Spin conditions in density-matrix bounds: SiC⁺, (5e, 6o)

The bond length is set to 1.82 Å. H is the Coulomb Hamiltonian of 5 electrons in the 6 natural orbitals of a CASSCF/cc-pVTZ solution, averaged equally over ⁴A₂ and ²A₁, with 7 inner orbitals (5 a₁, 1 b₁, 1 b₂) kept full. This finite model is defined by its integrals in double precision, and its lower bounds say nothing about the continuum.

Orbitals (C2v labels; main atomic weights):
1 (a₁): σ on Si; Si 3s 73%, Si 3p 15%
2 (a₁): σ on C; C 2p 67%, C 2s 18%
3 (b₂), 4 (b₁): π; C 2p 74%, Si 3p 24%
5 (b₁), 6 (b₂): π*; Si 3p 70%, C 2p 21%

The determinant Φ with occupations |211100⟩ and unpaired spins up lies at −326.3544 hartree. E is H's lowest quartet eigenvalue, in millihartree (mEh) from there, and −E will be called the correlation energy. How much does each way of imposing the spin tighten the lower bound, and can the bounds order the quartet and the doublet of this H?

Energy bounds are rounded outwards (lower ones down, upper ones up). The gaps and percentages that follow come from the printed numbers, and are rounded up where marked ≤.

⟨H⟩ is linear in the one- and two-electron density matrices (the moments), so its minimum under conditions that every state obeys is a lower bound, here certified in interval arithmetic. The minimizing moments are called the optimum. With annihilators a, occupations n = a†a and their total N, ⟨B†B⟩ ≥ 0 for any linear combination B of monomials aa (D), a†a† (Q) or a†a (G). For aaa (T1) or a†aa (T2), the three-electron terms cancel in ⟨B†B + BB†⟩ ≥ 0. T2′ is ⟨B†B + CC†⟩ ≥ 0, where C is of type a†aa and B adds single annihilators to it.

Full CI (24 ⁴A₂ functions) gives a state Ψ with the leading weights |211100⟩ 0.927, |011120⟩ 0.017, |011102⟩ 0.017, |120101⟩ 0.0083, |121010⟩ 0.0083, |011210⟩ 0.0032 and occupations 1.893, 1.010, 0.994, 0.994, 0.055, 0.055. Ψ proves E ≤ −43.126 and is numerically exact, so a lower bound's gap to that is its own slack. The lowest doublet (²A₁, led by |212000⟩ 0.460, |210200⟩ 0.460) is at most 23.599 and the lowest sextet (⁶B₁, led by |111101⟩ 1.00) is at most 141.8.

With only ⟨X(N − 5)⟩ = 0, for X = 1 or a†a, every spin is admitted. ⟨X(S_z − 3/2)⟩ = 0 admits every S ≥ 3/2. ⟨S²⟩ = 15/4 on spin-averaged moments admits mixtures, such as 5/8 doublet and 3/8 sextet (5/8×3/4 + 3/8×35/4 = 15/4). Those trial states give 5/8×23.599 + 3/8×141.8 ≈ 67.9, which is above E, so this mixture does no harm. One can also fix ⟨S²⟩ together with any S_z of the quartet. In the top component, S_z = 3/2, which is Ψ's and has 4 ↑ and 1 ↓ electrons, ⟨S₋S₊⟩ = 15/4 − 3/2×5/2 = 0, so ⟨XS₊⟩ = 0 as well.

Lower bounds on E, with gaps over the correlation energy:
imposed | moments | DQG | DQG+T1 | DQG+T1+T2′ | seconds | ⟨S²⟩ at DQG
no spin | 120 | −64.6 (50%) | −54.76 (27%) | −45.052 (4.5%) | 0.1/0.2/0.6 | 3.19
S², averaged | 120 | −61.07 (42%) | −51.99 (21%) | −45.029 (4.4%) | 0.1/0.2/0.5 | 3.75
S_z = 3/2 alone | 276 | −44.380 (2.9%) | −43.127 (≤ 0.0024%) | −43.127 (≤ 0.0024%) | 0.3/0.5/2.0 | 3.75
S², S_z = 1/2 | 276 | −59.03 (37%) | −49.62 (15%) | −44.334 (2.8%) | 0.2/0.5/2.3 | 3.75
S², S_z = 3/2, S₊ | 276 | −44.376 (2.9%) | −43.127 (≤ 0.0024%) | −43.127 (≤ 0.0024%) | 0.3/0.4/2.0 | 3.75

The top component closes 93% of the averaged DQG gap. In a true quartet, the projection theorem gives that component's n↑, n↓ = n/2 ± 2/5 ⟨s·S⟩ for an orbital with occupation n and spin s. At the DQG optima (uncertified):
orbital | n↑, n↓ in Ψ | top component | averaged n | averaged ⟨s·S⟩ | implied n↑, n↓
1 | 0.960, 0.933 | 0.960, 0.929 | 1.860 | 0.026 | 0.940, 0.920
2 | 0.991, 0.019 | 0.991, 0.022 | 0.990 | 1.246 | 0.993, −0.003
3 | 0.988, 0.006 | 0.983, 0.006 | 0.992 | 1.226 | 0.986, 0.006
4 | 0.988, 0.006 | 0.983, 0.006 | 0.992 | 1.226 | 0.986, 0.006
5 | 0.036, 0.019 | 0.042, 0.019 | 0.084 | 0.014 | 0.048, 0.036
6 | 0.036, 0.019 | 0.042, 0.019 | 0.084 | 0.014 | 0.048, 0.036
No quartet has n₂↓ = −0.003.

Even in the top component, the DQG optimum violates T1, for example on orbitals 1 [σ on Si], 3, 4 [π] and 5, 6 [π*]. Take B₁ = a₄↑a₃↑a₁↓ and B₂ = a₆↑a₅↑a₁↓ (braces are anticommutators).
rounded mean of | Ψ | DQG
{B₁†, B₁} = n₁↓n₃↑n₄↑ + (1−n₁↓)(1−n₃↑)(1−n₄↑) = 1 − n₁↓ − n₃↑ − n₄↑ + n₁↓n₃↑ + n₁↓n₄↑ + n₃↑n₄↑ | 0.9269 | 0.9242
{B₂†, B₂} = n₁↓n₅↑n₆↑ + (1−n₁↓)(1−n₅↑)(1−n₆↑) | 0.0040 | 0.0004
{B₁†, B₂} = [n₁↓ + (1−n₁↓)]a†₃↑a†₄↑a₆↑a₅↑ = a†₃↑a†₄↑a₆↑a₅↑ | 0.0409 | 0.0582
In the last column the cross term's size exceeds the Cauchy–Schwarz limit √(0.9242×0.0004) = 0.0192. For B = B₁ − 10B₂, ⟨B†B + BB†⟩ = 0.9242 + 100×0.0004 − 20×0.0582 = −0.1998, against 0.5089 in Ψ. Alone, this 2×2 block gives E ≥ −44.270, closing 8.5% of the gap.

There too, the DQG optimum violates T2, for example on orbitals 2 [σ on C], 3, 4 [π] and 5, 6 [π*]. Take B₁ = a†₃↑a₅↑a₂↓ and B₂ = a†₆↑a₄↑a₂↓.
rounded mean of | Ψ | DQG
{B₁†, B₁} = n₂↓(1−n₃↑)n₅↑ + (1−n₂↓)n₃↑(1−n₅↑) = n₃↑ − n₂↓n₃↑ + n₂↓n₅↑ − n₃↑n₅↑ | 0.9511 | 0.9483
{B₂†, B₂} = n₂↓n₄↑(1−n₆↑) + (1−n₂↓)(1−n₄↑)n₆↑ | 0.0040 | 0.0006
{B₁†, B₂} = [n₂↓ + (1−n₂↓)]a†₅↑a†₆↑a₄↑a₃↑ = a†₅↑a†₆↑a₄↑a₃↑ | 0.0409 | 0.0582
In the last column the cross term's size exceeds the Cauchy–Schwarz limit √(0.9483×0.0006) = 0.0239. For B = B₁ − 11B₂, ⟨B†B + BB†⟩ = 0.9483 + 121×0.0006 − 22×0.0582 = −0.2595, against 0.5353 in Ψ. Alone, this 2×2 block gives E ≥ −44.315, closing 4.9% of the gap.

With averaged moments, the DQG optimum violates T1, for example on orbitals 3 [π] and 6 [π*]. For B = a₆↑a₃↓a₃↑, {B†, B} = n₃↑n₃↓n₆↑ + (1−n₃↑)(1−n₃↓)(1−n₆↑) = 1 − n₃↑ − n₃↓ − n₆↑ + n₃↑n₃↓ + n₃↑n₆↑ + n₃↓n₆↑ has the mean 0.009 in the averaged Ψ, but −0.008 in that optimum.

The doublet is bounded with averaged moments and ⟨S²⟩ = 3/4. With the top component's bounds and the two trial energies, that encloses its height above the quartet.
conditions | doublet ≥ | at least | at most
DQG | −33.9 | −33.9 − (−43.126) = 9.226 | 23.599 − (−44.376) = 67.975
DQG+T1 | −20.8 | −20.8 − (−43.126) = 22.326 | 23.599 − (−43.127) = 66.726
DQG+T1+T2′ | 8.52 | 8.52 − (−43.126) = 51.646 | 23.599 − (−43.127) = 66.726
DQG proves that the quartet is the lower of the two in these orbitals, and the last rung pins the splitting to a width of 15.080, or 23% of the trial energies' difference.